Alignment of CdH₂ in 3000 GW/cm²

Treat CdH₂ as a rigid linear rotor with B = 88.8 GHz. A nonresonant laser of 3000 GW/cm², polarized linearly, acts on its polarizability anisotropy of 2.2 Å³ (B3LYP/def2-TZVPPD). The coupling is 0.3163 GHz per Å³·GW/cm². In units of B, rounded, with constants dropped and nuclear spin ignored,

H = J² − 23.5 cos²θ,

where θ is the angle between axis and field. The angular momentum J has projection M = 1 on the field. Bound the lowest energy E in this sector, and its ⟨cos²θ⟩. All claims are about this model, not about experiment.

Bounds, including derived ones and the tabulated min U and max U, are rounded outwards (lower ones down, upper ones up). Slacks come from the printed numbers.

Put c = cos θ and write the state's θ dependence as (1 − c²)^(1/2)f(c). Then H takes f to −(1 − c²)f″ + 4cf′ + (2 − 23.5c²)f. Dropping the derivatives gives E ≥ −21.50, from c = −1. The field-free state f = 1 has ⟨c⟩ = 0 and ⟨c²⟩ = 0.2, so E ≤ −2.700.

For f = exp(∫W dc) the local energy is

U = 2 − 23.5c² + 4cW − (1 − c²)(W′ + W²),

and Barta's inequalities put E between its least and greatest values on [−1, 1]. The least is concave in W, so finding a good polynomial W is a convex problem.

W = 4c gives U = −2 − 19.5c² + 16c⁴, with minima −7.94 at c = ±0.78.

W = 5.43c − 1.84c³ gives U = −3.43 − 20.3149c² + 36.5873c⁴ − 23.368c⁶ + 3.3856c⁸, with minima −7.157 at c = ±0.69 and −7.140 at c = ±1.

W = 6.815c − 5.42c³ + 2.42c⁵ gives U ≈ −4.815 − 19.6092c² + 70.2788c⁴ − 114.4556c⁶ + 88.5938c⁸ − 32.0892c¹⁰ + 5.8564c¹², with minima −6.819 at c = ±0.55 and −6.821 at c = ±0.88.

In the table, Ritz's upper bound uses a polynomial f of one degree more than W. Degree 25 gives E ≤ −6.65250265, which is 3.95 below the field-free state's energy. Slack is the distance from min U up to that bound, relative to 3.95. The moments are those of the dual optimum, an uncertified distribution on the lowest points of U.

degree of W | min U | slack | max U | Ritz | ⟨c²⟩ | time
1 | −8.0 | 34% | −2.0 | −6.19 | 0.593 | 30 ms
3 | −7.16 | 13% | −3.4 | −6.639 | 0.569 | 60 ms
5 | −6.83 | 4.5% | −4.8 | −6.65240 | 0.561 | 80 ms
7 | −6.735 | 2.1% | −5.5 | −6.65250233 | 0.558 | 100 ms
9 | −6.684 | 0.80% | −6.12 | −6.65250265 | 0.555 | 200 ms
11 | −6.667 | 0.37% | −6.39 | −6.65250265 | 0.554 | 200 ms

The state of degree 25 has ⟨c²⟩ = 0.552. Altogether −6.667 ≤ E ≤ −6.65250265, or about −590.7 GHz for CdH₂. Ritz's bound is at least as close as Barta's in every row.

E is concave in the coupling x = 23.5 of cos²θ, with slope −⟨cos²θ⟩. Lower bounds on either side (each from its own W), with the Ritz bound at x (rounded up), therefore enclose the slope. W of degree 1 gives E ≥ −2.6 at x = 13.5 and E ≥ −14.3 at 33.5, so (−2.6 + 6.6)/10 ≤ ⟨cos²θ⟩ ≤ (−6.6 + 14.3)/10, or 0.40 ≤ ⟨cos²θ⟩ ≤ 0.77. W of degree 3 gives E ≥ −2.1 at x = 13.5 and E ≥ −13.3 at 33.5, so (−2.1 + 6.6)/10 ≤ ⟨cos²θ⟩ ≤ (−6.6 + 13.3)/10, or 0.45 ≤ ⟨cos²θ⟩ ≤ 0.67. W of degree 11 gives E ≥ −6.12 at x = 22.5 and E ≥ −7.227 at 24.5, so (−6.12 + 6.652)/1 ≤ ⟨cos²θ⟩ ≤ (−6.652 + 7.227)/1, or 0.532 ≤ ⟨cos²θ⟩ ≤ 0.575.

Gaps and ratios use the printed bounds unless stated. Intermediate decimals and uncertified values are each rounded from full precision. The final lower bound is the table's at degree 11.